Adding strictly correlated electrons to 7 sites of a body-centred cubic lattice

A finite lattice model has any number of electrons, at most one per site. With coordinates in units of 1/√3, the sites are A (0,1,0), B (2,1,0), C (1,0,1), D (3,0,1), E (1,2,1), F (3,2,1), G (2,1,2). The Coulomb pair energy 60/r is rounded to w = 60, 52, 37, 31 at squared distances r² = 1, 4/3, 8/3, 11/3. For 0 ≤ x ≤ 0.9 the mean occupations are ρ = A x, B 0.6, C 0.1 + x, D 0.6, E 0.6, F 0.9, G 0.6. A plan is a mixture of configurations (lists of occupied sites) with these means, and V(x) is the least mean repulsion of any plan.

The pair energies are
   B  C  D  E  F  G
A 52 60 31 60 31 37
B    60 60 60 60 52
C       52 52 37 60
D          37 52 60
E             52 60
F                60

Lower bounds. For a potential u on the sites, let c be the least of repulsion minus summed u over the 128 configurations. Averaging over a plan gives V(x) ≥ c + Σ u_i ρ_i(x), a line of slope u_A + u_C. Each u below is optimal at the stated x, and a configuration that attains c is in brackets.
1. At x = 0, u = (120, 180, 141, 157, 172, 172, 180) has c = 292 − 652 = −360 (ABFG) and Σuρ = 582.3 + 261x, so V ≥ 222.3 + 261x.
2. At x = 0.9, u = (234, 292, 278, 246, 278, 246, 277) has c = 756 − 1574 = −818 (ABCDEF) and Σuρ = 905 + 512x, so V ≥ 87 + 512x.
3. Lines 1 and 2 cross at x ≈ 0.54, where u = (181, 240, 217, 203, 225, 211, 234) has c = 509 − 1083 = −574 (ABCFG) and Σuρ = 752.8 + 398x, so V ≥ 178.8 + 398x.
4. Lines 1 and 3 cross at x ≈ 0.32, where u = (151, 227, 188, 203, 203, 218, 226) has c = 495 − 1025 = −530 (ABDFG) and Σuρ = 730.4 + 339x, so V ≥ 200.4 + 339x.
5. Lines 2 and 3 cross at x ≈ 0.81, where u = (219, 277, 263, 246, 263, 246, 277) has c = 509 − 1282 = −773 (ABCFG) and Σuρ = 885.5 + 482x, so V ≥ 112.5 + 482x.
6. Lines 1 and 4 cross at x ≈ 0.28, where u = (120, 195, 156, 172, 172, 187, 195) has c = 292 − 697 = −405 (ABFG) and Σuρ = 624.3 + 276x, so V ≥ 219.3 + 276x.
7. Lines 3 and 4 cross at x ≈ 0.37, where u = (172, 239, 209, 203, 224, 218, 235) has c = 495 − 1067 = −572 (ABDFG) and Σuρ = 757.7 + 381x, so V ≥ 185.7 + 381x.
8. Lines 3 and 5 cross at x ≈ 0.79, where u = (182, 240, 224, 209, 226, 211, 240) has c = 509 − 1097 = −588 (ABCFG) and Σuρ = 761.3 + 406x, so V ≥ 173.3 + 406x.
9. Lines 3 and 7 cross at x ≈ 0.41, where u = (180, 240, 217, 203, 224, 210, 234) has c = 509 − 1081 = −572 (ABCFG) and Σuρ = 751.3 + 397x, so V ≥ 179.3 + 397x.
10. Lines 3 and 8 cross at x ≈ 0.69, where u = (182, 240, 217, 203, 225, 211, 233) has c = 509 − 1083 = −574 (ABCFG) and Σuρ = 752.2 + 399x, so V ≥ 178.2 + 399x.

Upper bounds. At both ends, and wherever the highest line changes, a plan attains it:
x = 0: 0.4 BFG + 0.2 DEF + 0.1 BDEF + 0.1 BDEG + 0.1 CDEF + 0.1 DEFG costs 0.4·172 + 0.2·141 + 0.1·321 + 0.1·329 + 0.1·282 + 0.1·321 = 222.3.
Lines 1 and 6, x = 3/15 = 0.2: 0.3 CDEF + 0.2 ABFG + 0.2 BFG + 0.1 BDEF + 0.1 BDEG + 0.1 DEFG costs 0.3·282 + 0.2·292 + 0.2·172 + 0.1·321 + 0.1·329 + 0.1·321 = 274.5.
Lines 6 and 4, x = 18.9/63 = 0.3: 0.4 CDEF + 0.3 ABFG + 0.1 BDEG + 0.1 BDFG + 0.1 BEFG costs 0.4·282 + 0.3·292 + 0.1·329 + 0.1·344 + 0.1·344 = 302.1.
Lines 4 and 7, x = 14.7/42 = 0.35: 0.4 CDEF + 0.25 ABFG + 0.1 ABDFG + 0.1 BDEG + 0.1 BEFG + 0.05 BCFG costs 0.4·282 + 0.25·292 + 0.1·495 + 0.1·329 + 0.1·344 + 0.05·329 = 319.05.
Lines 7 and 9, x = 6.4/16 = 0.4: 0.4 CDEF + 0.3 ABFG + 0.1 ABDFG + 0.1 BCEFG + 0.1 BDEG costs 0.4·282 + 0.3·292 + 0.1·495 + 0.1·553 + 0.1·329 = 338.1.
Lines 9 and 3, x = 0.5: 0.4 CDEF + 0.2 ABFG + 0.1 ABCFG + 0.1 ABDEG + 0.1 ABDFG + 0.1 BCEFG costs 0.4·282 + 0.2·292 + 0.1·509 + 0.1·509 + 0.1·495 + 0.1·553 = 377.8.
Lines 3 and 10, x = 0.6: 0.3 ABCFG + 0.3 CDEF + 0.1 ABDEG + 0.1 ABFG + 0.1 ADEFG + 0.1 BCDEF costs 0.3·509 + 0.3·282 + 0.1·509 + 0.1·292 + 0.1·480 + 0.1·522 = 417.6.
Lines 10 and 8, x = 4.9/7 = 0.7: 0.4 ABCFG + 0.2 CDEF + 0.1 ABDEG + 0.1 ACDEF + 0.1 ADEFG + 0.1 BCDEF costs 0.4·509 + 0.2·282 + 0.1·509 + 0.1·464 + 0.1·480 + 0.1·522 = 457.5.
Lines 8 and 5, x = 60.8/76 = 0.8: 0.4 ABCFG + 0.3 ACDEF + 0.1 ABDEG + 0.1 BCDEF + 0.1 CDEFG costs 0.4·509 + 0.3·464 + 0.1·509 + 0.1·522 + 0.1·522 = 498.1.
Lines 5 and 2, x = 25.5/30 = 0.85: 0.4 ABCFG + 0.3 ACDEF + 0.1 ACDEFG + 0.1 BCDEF + 0.05 ABDEG + 0.05 BCDEG costs 0.4·509 + 0.3·464 + 0.1·741 + 0.1·522 + 0.05·509 + 0.05·553 = 522.2.
x = 0.9: 0.4 ABCFG + 0.3 ACDEF + 0.1 ABCDEF + 0.1 ACDEFG + 0.1 BCDEG costs 0.4·509 + 0.3·464 + 0.1·756 + 0.1·741 + 0.1·553 = 547.8.
Mixing neighbouring plans attains it in between, so V is exact throughout. Its greatest sag below its end-to-end chord is 29.83, and relative to that the largest gap was 102% with 2 lines, 9.6% with 3, 4.5% with 4, 4.1% with 5, 2.7% with 6 or 7, 0.32% with 8 and 0.29% with 9.

At a kink two potentials are optimal, so their difference stops a combination of counts n from fluctuating:
x | slope | in every optimal plan
0.2 | 261 → 276 | n(BCDFG) = 3
0.3 | 276 → 339 | 32n(BC) + 31n(ADEFG) = 125
0.35 | 339 → 381 | 7n(ACE) + 4n(B) + 3n(G) = 14, and also n(ABCE) = 2
0.4 | 381 → 397 | 8n(AC) + n(B) − n(G) − 8n(F) = 0
0.5 | 397 → 398 | n(AEF) = 2
0.6 | 398 → 399 | n(A) − n(G) = 0
0.7 | 399 → 406 | 7n(CG) + 6n(D) + n(E) = 14, and also n(CDG) = 2
0.8 | 406 → 482 | 39n(C) + 37n(ABDEG) + 35n(F) = 185, and also n(ABCDEFG) = 5
0.85 | 482 → 512 | n(ABCE) = 3
For any bias b between 406 and 482, V(x) − bx is least at x = 0.8. Of the slope's overall rise of 251, the kinks where the total number is sharp carry 63 at x = 0.3 (four electrons) and 76 at x = 0.8 (five electrons).